Masses 1, 5 and 10 with charges 2, 3 and 1 in a 3D trap, at coupling 0.2

In the 3D continuum (ħ = 1), with no exchange symmetry imposed,
H = p₁²/2 + p₂²/10 + p₃²/20 + r₁² + 3r₂²/2 + r₃²/2 + 1.2/r₁₂ + 0.4/r₁₃ + 0.6/r₂₃.
Bound the lowest energy E.

Final and intermediate bounds are rounded outwards (lower ones down, upper ones up), with their coefficients rounded in the safe direction. Gaps come from the printed bounds.

1. No repulsion. Dropping the positive repulsion leaves independent oscillators, so E ≥ (3/2)(√2 + √15/5 + √10/10) ≥ 3.757.

2. Tangents. By convexity in r², g/r ≥ 3g/(2d) − gr²/(2d³):
d = 1.4: 1.2/r₁₂ ≥ 1.2857 − 0.438r₁₂²/2
d = 1.4: 0.4/r₁₃ ≥ 0.4285 − 0.146r₁₃²/2
d = 1.2: 0.6/r₂₃ ≥ 0.75 − 0.348r₂₃²/2
The potential is then at least 2.4642 + Σ Kᵢⱼrᵢ·rⱼ/2, with K = [1.416, 0.438, 0.146; 0.438, 2.214, 0.348; 0.146, 0.348, 0.506].

3. A sum of squares. For symmetric B and the mass matrix M, Σ ‖(∇ⱼ + (Br)ⱼ)ψ‖²/(2mⱼ) ≥ 0 says that the kinetic energy plus r·BM⁻¹Br/2 is at least (3/2)Σ Bᵢᵢ/mᵢ. B = [1.18, 0.24, 0.09; 0.24, 3.26, 0.38; 0.09, 0.38, 2.14] leaves
K − BM⁻¹B = [0.01127, −0.0051, 0.0023; −0.0051, 0.01644, −0.00268; 0.0023, −0.00268, 0.01106],
which is diagonally dominant, hence nonnegative. Dropping it, E ≥ 2.4642 + (3/2)(1.18 + 3.26/5 + 2.14/10) ≥ 5.533.

4. A Gaussian trial state. In exp(−r·Cr/20), ⟨pᵢ²⟩ = 0.15Cᵢᵢ, and each Cartesian component has the covariance 5C⁻¹. A component of rᵢⱼ has the variance σ² = 5(C⁻¹ᵢᵢ + C⁻¹ⱼⱼ − 2C⁻¹ᵢⱼ), and ⟨1/rᵢⱼ⟩ = √(2/π)/σ. Take C = [11, 3, 1; 3, 31, 5; 1, 5, 19], whose leading minors are 11, 332, 6032, with C⁻¹ = [564, −52, −16; −52, 208, −52; −16, −52, 332]/6032.
Kinetic energy: 0.075(11 + 31/5 + 19/10) = 1.4325
Trap: (15/2)(2·564 + 3·208 + 332)/6032 ≤ 2.5912
Repulsion: √(2412.8/π)·(1.2/√876 + 0.4/√928 + 0.6/√644) ≤ 2.1428
So E ≤ 1.4325 + 2.5912 + 2.1428 ≤ 6.167.

Result: 5.533 ≤ E ≤ 6.167. The gap is 26.3% of the trial energy's rise above step 1, 2.41.

Second case. With no exchange symmetry imposed,
H = p₁²/2 + p₂²/10 + p₃²/20 + r₁² + 3r₂²/2 + r₃²/2 + 3/r₁₂ + 1/r₁₃ + 1.5/r₂₃.

1. No repulsion. As in the last case.

2. Tangents. By convexity in r², g/r ≥ 3g/(2d) − gr²/(2d³):
d = 1.6: 3/r₁₂ ≥ 2.8125 − 0.733r₁₂²/2
d = 1.7: 1/r₁₃ ≥ 0.8823 − 0.204r₁₃²/2
d = 1.5: 1.5/r₂₃ ≥ 1.5 − 0.445r₂₃²/2
The potential is then at least 5.1948 + Σ Kᵢⱼrᵢ·rⱼ/2, with K = [1.063, 0.733, 0.204; 0.733, 1.822, 0.445; 0.204, 0.445, 0.351].

3. A sum of squares. B = [1, 0.46, 0.13; 0.46, 2.8, 0.53; 0.13, 0.53, 1.64] leaves
K − BM⁻¹B = [0.01899, 0.00851, 0.00392; 0.00851, 0.01431, 0.00148; 0.00392, 0.00148, 0.00896],
which is diagonally dominant, hence nonnegative. Dropping it, E ≥ 5.1948 + (3/2)(1 + 2.8/5 + 1.64/10) ≥ 7.780.

4. A Gaussian trial state. Take C = [10, 5, 2; 5, 27, 6; 2, 6, 13], whose leading minors are 10, 245, 2837, with C⁻¹ = [315, −53, −24; −53, 126, −50; −24, −50, 245]/2837.
Kinetic energy: 0.075(10 + 27/5 + 13/10) = 1.2525
Trap: (15/2)(2·315 + 3·126 + 245)/2837 ≤ 3.3125
Repulsion: √(1134.8/π)·(3/√547 + 1/√608 + 1.5/√471) ≤ 4.5223
So E ≤ 1.2525 + 3.3125 + 4.5223 ≤ 9.088.

Result: 7.780 ≤ E ≤ 9.088. The gap is 24.5% of the trial energy's rise above step 1, 5.331.